Lehmann's bounds on three ¹A′ levels of HeH₃³⁺ (pair of crossed bonds R apart, R = 1.5 bohr)

Two electrons move in the continuum around fixed nuclei: the bonds He–H(1) and H(2)–H(3) have length R and are perpendicular to each other and to the line between their midpoints, which are R apart, where R = 1.5. In atomic units Ĥ = h₁ + h₂ + 1/r₁₂, with h = −∇²/2 − 2/r_He − 1/r_H(1) − 1/r_H(2) − 1/r_H(3). Energies omit the nuclear repulsion, 1/1.5 + 2/1.5 + 2·1/1.837 + 2·2/1.837 ≈ 5.266. The point group is Cs, with He at (−0.69, 0.49, 0), H(1) at (−0.44, −0.99, 0), H(2) at (0.91, 0, 0.75) and H(3) at (0.91, 0, −0.75). In the sector ¹A′ (totally symmetric), the levels are E₀ ≤ E₁ ≤ …, with each multiplet counted once. Enclose the lowest few together.

Energy bounds are rounded outwards (lower ones and ρ down, upper ones up), and certified gaps are rounded up. Heights above E₀ and their percentages come from the printed bounds.

The states of h below −0.61 are counted by the eigenvalues above 1 of its Birman–Schwinger kernel. Expanding that in 2024 Sturmians, with a bound on the rest, shows that eigenvalue number 30 is at most 0.946, so there are only 29: 19×a′ + 10×a″. Gaussian orbitals |i⟩ approximate those, and 5×a′ + 2×a″ more allow for correlation. Bounds on their residuals prove h ≥ Σ eᵢ|i⟩⟨i| − 0.61(1 − P), where P projects on all 36. These are the main ones used below, with their radius about the centre of charge, their mean inverse distance from each kind of centre (which shows where they sit) and their e:

orbital | √⟨r²⟩ | ⟨1/r_He⟩ | ⟨1/r_H(1)⟩ | ⟨1/r_H(2)⟩ | e
1a′ | 1.08 | 1.83 | 0.77 | 0.63 | −3.864
2a′ | 1.41 | 0.93 | 0.69 | 0.93 | −2.738
3a′ | 1.58 | 0.68 | 1.13 | 0.62 | −2.310
4a′ | 2.5 | 0.62 | 0.47 | 0.43 | −1.596
5a′ | 2.2 | 0.60 | 0.51 | 0.56 | −1.455
6a′ | 2.4 | 0.53 | 0.55 | 0.47 | −1.357

Without repulsion a configuration has its bare energy, the sum of its e. A state with an electron outside P is only known to lie above −3.864 − 0.61 = −4.474, a ceiling on every bound from these orbitals. Bazley's projection restores part of the repulsion: by Cauchy–Schwarz, 1/r₁₂ is at least the operator that is (Q r₁₂ Q)⁻¹ on a set Q of configurations and 0 elsewhere, so that replacement lowers every level.

Alone in Q, a configuration is lifted by 1/⟨r₁₂⟩, which is less than its true ⟨1/r₁₂⟩, while the others stay at their bare energies. The lowest few are:

sector | configuration | bare | ⟨r₁₂⟩ | bare + 1/⟨r₁₂⟩ | ⟨1/r₁₂⟩
¹A′ | (1a′)² | −3.864 − 3.864 = −7.728 | 1.176 | −6.88 | 1.15
¹A′ | 1a′ 2a′ | −3.864 − 2.738 = −6.602 | 1.549 | −5.96 | 0.911
¹A′ | 1a′ 3a′ | −3.864 − 2.310 = −6.174 | 1.666 | −5.57 | 0.770
¹A′ | (2a′)² | −2.738 − 2.738 = −5.476 | 1.745 | −4.90 | 0.765
¹A′ | 1a′ 4a′ | −3.864 − 1.596 = −5.460 | 2.293 | −5.02 | 0.607
¹A′ | 1a′ 5a′ | −3.864 − 1.455 = −5.319 | 2.361 | −4.90 | 0.578
¹A′ | 1a′ 6a′ | −3.864 − 1.357 = −5.221 | 2.452 | −4.81 | 0.531

That projection supplies a ρ ≤ Eₙ. Take the lowest n Ritz functions ψ of K correlated Gaussians, with upper bounds λ and residuals r = (Ĥ − λ)ψ. If their matrix of (Ĥ − x)(Ĥ − ρ) has k negative eigenvalues, then at least k levels lie between x and ρ, so Eₙ₋ₖ > x. That is Lehmann's bound. Even with half its kinetic energy, h is certified to stay above −6.3. So with T the electrons' kinetic energy and any s > 0, Ĥ + c ≥ (T + s)/2 for c = 12.6 + s/2. Dividing the product by Ĥ + c gives a weighted bound, in which (ρ + c)μ takes the place of ‖r‖² when x is near λ, for a certified μ ≥ 2⟨r|(T + s)⁻¹|r⟩. For comparison, "one by one" estimates the gap from applying that to single functions from the top down, each taking as its ρ the better of the result for the level above and Bazley's bound on it.

¹A′ has 24·25/2 (a′⊗a′) + 12·13/2 (a″⊗a″) = 378 configurations. With Q made from the lowest orbitals:

orbitals | size of Q | E₀ ≥ | E₁ ≥ | E₂ ≥ | E₃ ≥
1 | 1 | −6.878 | −6.602 | −6.174 | −5.476
2 | 3 | −6.857 | −6.174 | −5.897 | −5.460
3 | 6 | −6.851 | −5.897 | −5.561 | −5.460
4 | 7 | −6.847 | −5.895 | −5.561 | −5.460
6 | 16 | −6.828 | −5.877 | −5.558 | −5.221
9 | 31 | −6.826 | −5.870 | −5.548 | −5.068
13 | 55 | −6.821 | −5.860 | −5.534 | −4.994
29 | 245 | −6.813 | −5.850 | −5.526 | −4.980
32 | 297 | −6.794 | −5.837 | −5.524 | −4.962
36 | 378 | −6.775 | −5.807 | −5.511 | −4.958

Take n = 3, ρ = −4.958, s = 2 and c = 13.6. In brackets is each Ritz value's gap to its weighted lower bound, with both rounded outwards:

K | λ₀ | λ₁ | λ₂ | seconds
12 | −6.677 (0.427) | −5.696 (1.249) | −5.409 (1.310) | 0.6
24 | −6.709 (0.114) | −5.730 (0.552) | −5.441 (0.639) | 1.5
48 | −6.716 (0.033) | −5.746 (0.092) | −5.459 (0.224) | 4.1
96 | −6.7188 (0.0059) | −5.749 (0.020) | −5.465 (0.038) | 12
192 | −6.71921 (0.00097) | −5.7498 (0.0035) | −5.4658 (0.0068) | 46
384 | −6.71928 (0.00015) | −5.74999 (0.00061) | −5.4659 (0.0012) | 190

At K = 384, the certified gaps compare with the estimates from the matrix's diagonal alone:

level | ‖r‖²/(ρ − λ) | unweighted gap | μ(ρ + c)/(ρ − λ) | weighted gap | one by one
E₀ | 0.181/1.76128 ≈ 0.10 | 0.11 | 2.95×10⁻⁵·8.642/1.76128 ≈ 0.00014 | 0.00015 | 0.00024
E₁ | 0.186/0.79199 ≈ 0.23 | 0.24 | 5.53×10⁻⁵·8.642/0.79199 ≈ 0.00060 | 0.00061 | 0.0016
E₂ | 0.160/0.5079 ≈ 0.32 | 0.32 | 6.40×10⁻⁵·8.642/0.5079 ≈ 0.0011 | 0.0012 | 0.0011

level | leading configurations (uncertified) | best enclosure | height above E₀
E₀ | (1a′)² 91%, 1a′ 2a′ 6% | [−6.71943, −6.71928] | —
E₁ | 1a′ 2a′ 84%, 1a′ 3a′ 5% | [−5.75060, −5.74999] | [0.96868, 0.96944] (±0.039%)
E₂ | 1a′ 3a′ 89% | [−5.4671, −5.4659] | [1.25218, 1.25353] (±0.054%)